Weighted clusters for the SU(3) Heisenberg model on the square-kagome lattice with centred octagons, J = (1, 1, 1, 1)

SU(3) spins, each with three colours, sit on the infinite square-kagome lattice with centred octagons. Its 2D cell has seven sites (A, B1, B2, C1 to C4), and C2(0,1) is C2 shifted by (0,1) cells. Each cell's 20 bonds form four symmetry classes:
class 1, J₁ = 1: B1–C1, B1–C2, B1–C3, B1–C4, B2–C1, B2–C2(0,1), B2–C3(1,0), B2–C4(1,1) (making a connected net)
class 2, J₂ = 1: C1–C2(0,1), C1–C3, C2–C4, C3–C4(0,1) (making squares)
class 3, J₃ = 1: A–B1, A–B1(1,0), A–B2, A–B2(0,−1) (spokes, making a connected net)
class 4, J₄ = 1: A–C1, A–C2, A–C3(1,0), A–C4(1,0) (spokes, making four-arm stars)
H = Σ J Pᵢⱼ counts each bond once. Pᵢⱼ swaps two sites' colours. Bound the ground-state energy per site, e.

Bounds are rounded outwards (lower ones down, upper ones up). Unless stated otherwise, gaps and percentages come from the printed numbers.

Let p₁, p₂, p₃, p₄ be the means of ⟨P⟩ over each class. Then e = (8/7)p₁ + (4/7)p₂ + (4/7)p₃ + (4/7)p₄. The contents of Young diagrams with at most three rows show 2p₁ + 2p₂ + p₄ ≥ −2 on a five-arm star (C1, A, B1, B2, C3, C2(0,1)), 4p₁ + 2p₃ ≥ −2 on a six-arm star (B1, A, C1, C2, C3, C4, A(−1,0)) and 4p₃ + 4p₄ ≥ −2 on an eight-arm star. Multiplying by 2/7, 1/7 and 1/14 and summing gives e ≥ −1.0000.

Any state bounds e from above. These repeat a unit along the given cell vectors, perhaps with commuting or disjoint gates on top, so that interval arithmetic can evaluate them on the infinite lattice.
optimized unit | repeated by | e ≤
14 unentangled spins | (1,1) (1,−1) | 10⁻⁶
two 10-site and one 8-site cluster | (2,−2) (1,1) | −0.4237
two 10-site and one 8-site cluster joined by eight 3-site and one 2-site gate | (2,−2) (1,1) | −0.5473

For Anderson's cluster bound, spread one cell's total couplings, 8 for p₁, 4 for p₂, 4 for p₃ and 4 for p₄, over the matching terms in a cluster, to make an operator W. Averaged over its symmetry copies, ⟨W⟩ = 7e in the ground state, so e ≥ λ/7 for its lowest eigenvalue λ. The weights can be tuned, and other terms added with weights that cancel over equivalent places, since neither changes that average. These are five of 38 clusters tried with tuned weights, each the best trade-off of bound and simplicity in its size range, except IV, picked as a weaker contrast:
I, a class-3 bond with four of its ten neighbours: A, B1, C1, C2, C3, C4
II, a class-1 bond with six of its seven neighbours: B1, C1, C3, A, C2, C4, A(−1,0), C2(0,1)
III, a triangle with six of its eight neighbours: B1, C1, C3, A, A(−1,0), C2, C4, C2(0,1), C4(0,1)
IV, B1 with its six neighbours and two further sites: B1, A, A(−1,0), B1(1,0), B1(−1,0), C1, C2, C3, C4
V, a triangle with its eight neighbours: B1, C1, C3, A, A(−1,0), B2, B2(−1,0), C2(0,1), C4(0,1), C2, C4

The table has certified lower bounds on e, with the number of free weights in brackets. The gap is from a row's best bound to the best trial state's energy, relative to 1.4997, that state's depth below the infinite-temperature energy 20/21.
cluster | sites | bonds by class | equal weights | tuned weights | added pair terms | added three-site terms | gap | seconds
I | 6 | 4+2+1+2 | −1.2647 | −1.1991 (1) | −1.1991 (2) | −1.1429 (4) | 40% | 0.2
II | 8 | 4+3+2+4 | −1.1123 | −1.0875 (9) | −0.9752 (15) | −0.9499 (39) | 27% | 1
III | 9 | 4+5+2+4 | −1.0327 | −1.0019 (5) | −0.9504 (7) | −0.9234 (17) | 25% | 2
IV | 9 | 4+2+4+4 | −1.3557 | −1.1017 (1) | none free | none free | 37% | 0.6
V | 11 | 8+5+4+4 | −1.1716 | −0.9590 (8) | −0.9363 (12) | not run | 26% | 12
On III, tuned weights close 6.3% of the gap from −1.0327, added pair terms 11% and added three-site terms 5.6%. The 8 sites of II beat the 9 of IV by 0.1518.

Number the sites of V from 1 to 11. Each row's terms share its weight evenly.
for | terms | equal weight | mean in a ground state of that W | tuned weight
p₁ | 1–2, 1–3 | 2 | 0.004 | 3.97
p₁ | 1–10, 1–11 | 2 | −0.575 | 3.45
p₁ | 2–6, 3–7 | 2 | −0.868 | 0.21
p₁ | 6–8, 7–9 | 2 | −0.630 | 0.37
p₂ | 2–3 | 0.8 | −0.061 | 1.77
p₂ | 2–8, 3–9 | 1.6 | −0.491 | 1.81
p₂ | 8–9 | 0.8 | −0.375 | 0.27
p₂ | 10–11 | 0.8 | −0.239 | 0.15
p₃ | 1–4, 1–5 | 2 | −0.232 | 3.42
p₃ | 4–6, 5–7 | 2 | −0.306 | 0.58
p₄ | 2–4, 3–5 | 2 | −0.250 | 2.94
p₄ | 4–10, 5–11 | 2 | −0.582 | 1.06
Equal weights let p₁ be −0.868 on 2–6 but 0.004 on the equivalent 1–2. Tuning gives these two terms the weights 0.11 and 2.0, and both means become −0.336 in a mixture of the tuned W's lowest states. For the Young diagrams [4,4,3], [5,3,3], [5,4,2], [6,3,2], [5,5,1], W's lowest levels are −6.7129, −6.6709, −6.4890, −6.1789, −6.0988, and no other sector goes below the least of them. With these rounded weights, interval Cholesky factorization proves W ≥ −6.7129, so e ≥ −0.9590.

That optimum still tells apart operators that the lattice makes equivalent. Added terms equalize the sets (a) and (b) in turn.
set | added terms | mean just before its turn | weight
(a) | P on 1–8, 1–9 | 0.356 | 0.65
(a) | P on 2–7, 3–6 | 0.089 | −0.57
(a) | P on 6–9, 7–8 | 0.428 | −0.08
(b) | P on 2–5, 3–4 | 0.781 | −0.79
(b) | P on 4–8, 5–9 | 0.672 | −0.25
(b) | P on 4–11, 5–10 | 0.865 | 1.04
The twelve earlier weights are now 4.22, 3.7, 0.1, −0.02, 1.68, 1.72, 0.17, 0.43, 3.67, 0.33, 2.76, 1.24. With this rounding, W ≥ −6.5542, so e ≥ −0.9364, a gain of 0.0226. With unrounded weights, the two steps bring 55% and 45% of the gain. The table's −0.9363 comes from a separate certificate, with the weights tuned to seven decimals.

The best lower bound is the table's entry for III with added three-site terms, whose certificate isn't printed. So −0.9234 ≤ e ≤ −0.5473, which is 0.5473 to 0.9234 below the unentangled state's 0.
uncertified mean | optimum of cluster III | best trial state | difference × coefficient in e
p₁ | −0.3236 | −0.2704 | 0.0608
p₂ | −0.2641 | −0.2243 | 0.0227
p₃ | −0.3112 | −0.0779 | 0.1333
p₄ | −0.3934 | −0.1147 | 0.1593
The last column adds up to 0.3761, which is cluster III's gap.

Retuning cluster III, without added terms, at other values of J₄ gives these bounds, beside its uncertified means:
J₄ | e ≥ | p₁ | p₂ | p₃ | p₄
0.25 | −0.8405 | −0.31 | −0.43 | −0.35 | −0.24
0.5 | −0.8827 | −0.31 | −0.40 | −0.35 | −0.36
0.75 | −0.9392 | −0.31 | −0.36 | −0.35 | −0.42
1.25 | −1.0676 | −0.31 | −0.33 | −0.34 | −0.47
1.5 | −1.1350 | −0.31 | −0.31 | −0.34 | −0.48
2 | −1.2728 | −0.31 | −0.29 | −0.34 | −0.49
Used as a trial state at another J₄, the original ground state has energy e + ((4/7)p₄)(J₄ − 1), which can't be below that row's bound. Since e ≤ −0.5473, J₄ = 0.25 gives p₄ ≤ (−0.8405 + 0.5473)/(−3/7) ≤ 0.685.